What does it cost to align the spins of Re¹⁹⁺?

The rhenium ion Re¹⁹⁺ has 56 electrons and a fixed nucleus, with H = Σᵢ(−½∇ᵢ² − 75/rᵢ) + W (continuum, nonrelativistic, atomic units), where W sums 1/rᵢⱼ over 1540 pairs. Bound the lowest energy E(S) at total spin S = 0, 4, 8, 13, 17, 21, 23, 27 and 28, and compare it with the ground state's, E₀.

Bounds, including those on the percentage cost of full polarization, are rounded outwards (lower ones down, upper ones up). Gaps and percentages come from the printed numbers.

The Hartree–Fock determinant [Kr] 4d¹⁰ 4f¹⁰ ⁵I gives E₀ ≤ −15649. A multiplet of spin S or more has a component with 28 + S electrons up and 28 − S down, which fill levels separately. Without W, shell n holds n² of each at −2812.5/n²:

S | up, by shell | down, by shell | Σ 1/(2n²) | E(S) ≥
0 | 1 + 4 + 9 + 14 | 1 + 4 + 9 + 14 | 31/8 | −21797
4 | 1 + 4 + 9 + 16 + 2 | 1 + 4 + 9 + 10 | 1541/400 | −21671
8 | 1 + 4 + 9 + 16 + 6 | 1 + 4 + 9 + 6 | 1523/400 | −21418
13 | 1 + 4 + 9 + 16 + 11 | 1 + 4 + 9 + 1 | 3001/800 | −21101
17 | 1 + 4 + 9 + 16 + 15 | 1 + 4 + 6 | 109/30 | −20438
21 | 1 + 4 + 9 + 16 + 19 | 1 + 4 + 2 | 1571/450 | −19638
23 | 1 + 4 + 9 + 16 + 21 | 1 + 4 | 171/50 | −19238
27 | 1 + 4 + 9 + 16 + 25 | 1 | 3 | −16875
28 | 1 + 4 + 9 + 16 + 25 + 1 | 0 | 181/72 | −14141

This already excludes S = 28 for the ground state. Smearing the 56 electrons to Gaussians of width s lowers their repulsion, and their difference from a screening charge (charges q shaped like exp(−r²/a²)) has a positive Coulomb energy. Dropping that square gives Onsager's inequality W ≥ Σᵢu(rᵢ) − D, with u(r) = maxₛ[Σq erf(r/√(a² + s²))/r − 1/(√(2π)s)] and D = ΣΣqq′/√(π(a² + a′²)). That leaves independent electrons, whose lowest levels we add up. In −½∇² − 75/r + u with no condition on the spin, (q, a) = (1.7, 0.02), (6.2, 0.056), (16.3, 0.15), (31.4, 0.4) gives D ≤ 5186.48 and, per electron, the lower bounds 1s² −2451.37, 2s² −423.77, 2p⁶ −408.63, 3s² −112.65, 3p⁶ −105.39, 3d¹⁰ −91.56, 4s² −37.39, 4p⁶ −34.22, 4d¹⁰ −28.32, 4f¹⁰ −20.37, so E₀ ≥ −10742.30 − 5186.48 ≥ −15929.

Refitting the screening for each S, and taking a determinant of that spin, brackets each excitation energy:

S | determinant | E(S) ≤ | E(S) ≥ | E(S) − E₀
0 | [Kr] 4d¹⁰ 4f¹⁰ | −15648 | −15929 | 0 to 281
4 | [Kr] 4d¹⁰ 4f⁸ 5s 5p | −15643 | −15921 | 0 to 286
8 | [Kr] 4d⁷ 4f⁷ 5s 5p³ 5d² | −15599 | −15871 | 0 to 330
13 | [Ar] 3d¹⁰ 4s² 4p³ 4d⁵ 4f⁷ 5s 5p³ 5d⁵ 5f² | −15498 | −15759 | 0 to 431
17 | [Ar] 3d⁷ 4s 4p³ 4d⁵ 4f⁷ 5s 5p³ 5d⁵ 5f⁶ | −15210 | −15453 | 196 to 719
21 | [Ne] 3s² 3p⁴ 3d⁵ 4s 4p³ 4d⁵ 4f⁷ 5s 5p³ 5d⁵ 5f⁷ 5g² 6s | −14800 | −15021 | 628 to 1129
23 | [Ne] 3s 3p³ 3d⁵ 4s 4p³ 4d⁵ 4f⁷ 5s 5p³ 5d⁵ 5f⁷ 5g⁴ 6s | −14564 | −14773 | 876 to 1365
27 | 1s² 2s 2p³ 3s 3p³ 3d⁵ 4s 4p³ 4d⁵ 4f⁷ 5s 5p³ 5d⁵ 5f⁷ 5g⁸ 6s | −12782 | −12943 | 2706 to 3147
28 | 1s 2s 2p³ 3s 3p³ 3d⁵ 4s 4p³ 4d⁵ 4f⁷ 5s 5p³ 5d⁵ 5f⁷ 5g⁹ 6s | −10260 | −10393 | 5256 to 5669

Here are the certificates for four of these rows. For S = 13, (q, a) = (2.5, 0.023), (9.4, 0.076), (22.4, 0.21), (21.3, 0.62) and D ≤ 4795.27 (the unrounded sum of self-energies near 108, 464, 953, 292 and cross terms near 334, 299, 96.8, 1064, 362, 822). For S = 17, (q, a) = (2.4, 0.023), (8.5, 0.072), (21.3, 0.21), (23.5, 0.66) and D ≤ 4445.12 (the unrounded sum of self-energies near 99.9, 400, 862, 334 and cross terms near 305, 273, 96.4, 920, 339, 815). For S = 23, (q, a) = (2.4, 0.023), (8.9, 0.073), (16.6, 0.23), (27.7, 0.65) and D ≤ 3975.07 (the unrounded sum of self-energies near 99.9, 433, 478, 471 and cross terms near 315, 194, 115, 691, 425, 753). For S = 28, (q, a) = (2, 0.033), (6.3, 0.096), (16, 0.24), (31.5, 0.63) and D ≤ 3303.93 (the unrounded sum of self-energies near 48.4, 165, 426, 628 and cross terms near 140, 149, 113, 440, 351, 844). Lower bounds on the filled levels:

subshell | S = 13 | S = 17 | S = 23 | S = 28
1s | 1↑ 1↓ −2460.85 | 1↑ 1↓ −2475.44 | 1↑ 1↓ −2495.91 | 1↑ −2576.82
2s | 1↑ 1↓ −432.79 | 1↑ 1↓ −445.16 | 1↑ 1↓ −463.60 | 1↑ −503.49
2p | 3↑ 3↓ −417.81 | 3↑ 3↓ −430.64 | 3↑ 3↓ −449.61 | 3↑ −495.80
3s | 1↑ 1↓ −121.08 | 1↑ 1↓ −128.83 | 1↑ −140.89 | 1↑ −156.07
3p | 3↑ 3↓ −113.89 | 3↑ 3↓ −121.99 | 3↑ −134.61 | 3↑ −151.52
3d | 5↑ 5↓ −100.16 | 5↑ 2↓ −109.17 | 5↑ −123.27 | 5↑ −142.56
4s | 1↑ 1↓ −43.31 | 1↑ −46.91 | 1↑ −51.86 | 1↑ −56.93
4p | 3↑ −40.13 | 3↑ −43.78 | 3↑ −48.88 | 3↑ −54.41
4d | 5↑ −34.22 | 5↑ −38.03 | 5↑ −43.51 | 5↑ −49.47
4f | 7↑ −26.49 | 7↑ −30.48 | 7↑ −36.70 | 7↑ −42.40
5s | 1↑ −19.60 | 1↑ −20.86 | 1↑ −22.52 | 1↑ −23.93
5p | 3↑ −18.23 | 3↑ −19.46 | 3↑ −21.12 | 3↑ −22.63
5d | 5↑ −15.76 | 5↑ −16.95 | 5↑ −18.61 | 5↑ −20.13
5f | 2↑ −12.73 | 6↑ −13.81 | 7↑ −15.45 | 7↑ −16.64
5g | empty | empty | 4↑ −11.86 | 9↑ −12.38
6s | empty | empty | 1↑ −12.23 | 1↑ −12.65

So E(13) ≥ −10963.33 − 4795.27 ≥ −15759, E(17) ≥ −11007.44 − 4445.12 ≥ −15453, E(23) ≥ −10797.45 − 3975.07 ≥ −14773 and E(28) ≥ −7088.47 − 3303.93 ≥ −10393. As −15453 > −15649, every ground state of Re¹⁹⁺ has S ≤ 16. S = 13 is not excluded: its determinant is 151 above the best one, but its gap is 261. Between neighbouring rows the bounds prove E(13) < E(17), E(17) < E(21), E(21) < E(23), E(23) < E(27) and E(27) < E(28).

Each gap, split by evaluating the steps in the determinant, against its exchange energy X (uncertified):

S | gap | smearing loss | dropped square | the rest | X | gap/X
0 | 281 | 122 | 156 | 3 | 294 | 0.96
4 | 278 | 121 | 154 | 3 | 292 | 0.95
8 | 272 | 117 | 152 | 3 | 289 | 0.94
13 | 261 | 112 | 146 | 3 | 288 | 0.91
17 | 243 | 105 | 136 | 2 | 280 | 0.87
21 | 221 | 94 | 126 | 1 | 272 | 0.81
23 | 209 | 88 | 120 | 1 | 271 | 0.77
27 | 161 | 65 | 93 | 3 | 251 | 0.64
28 | 133 | 49 | 82 | 2 | 233 | 0.57

From S = 0 to 28 the antiparallel pairs, which no Fermi hole keeps apart, go from 784 to 0, and the smearing loss from 41% to 21% of X. Full polarization costs between 33.5% and 35.6% of the total binding energy.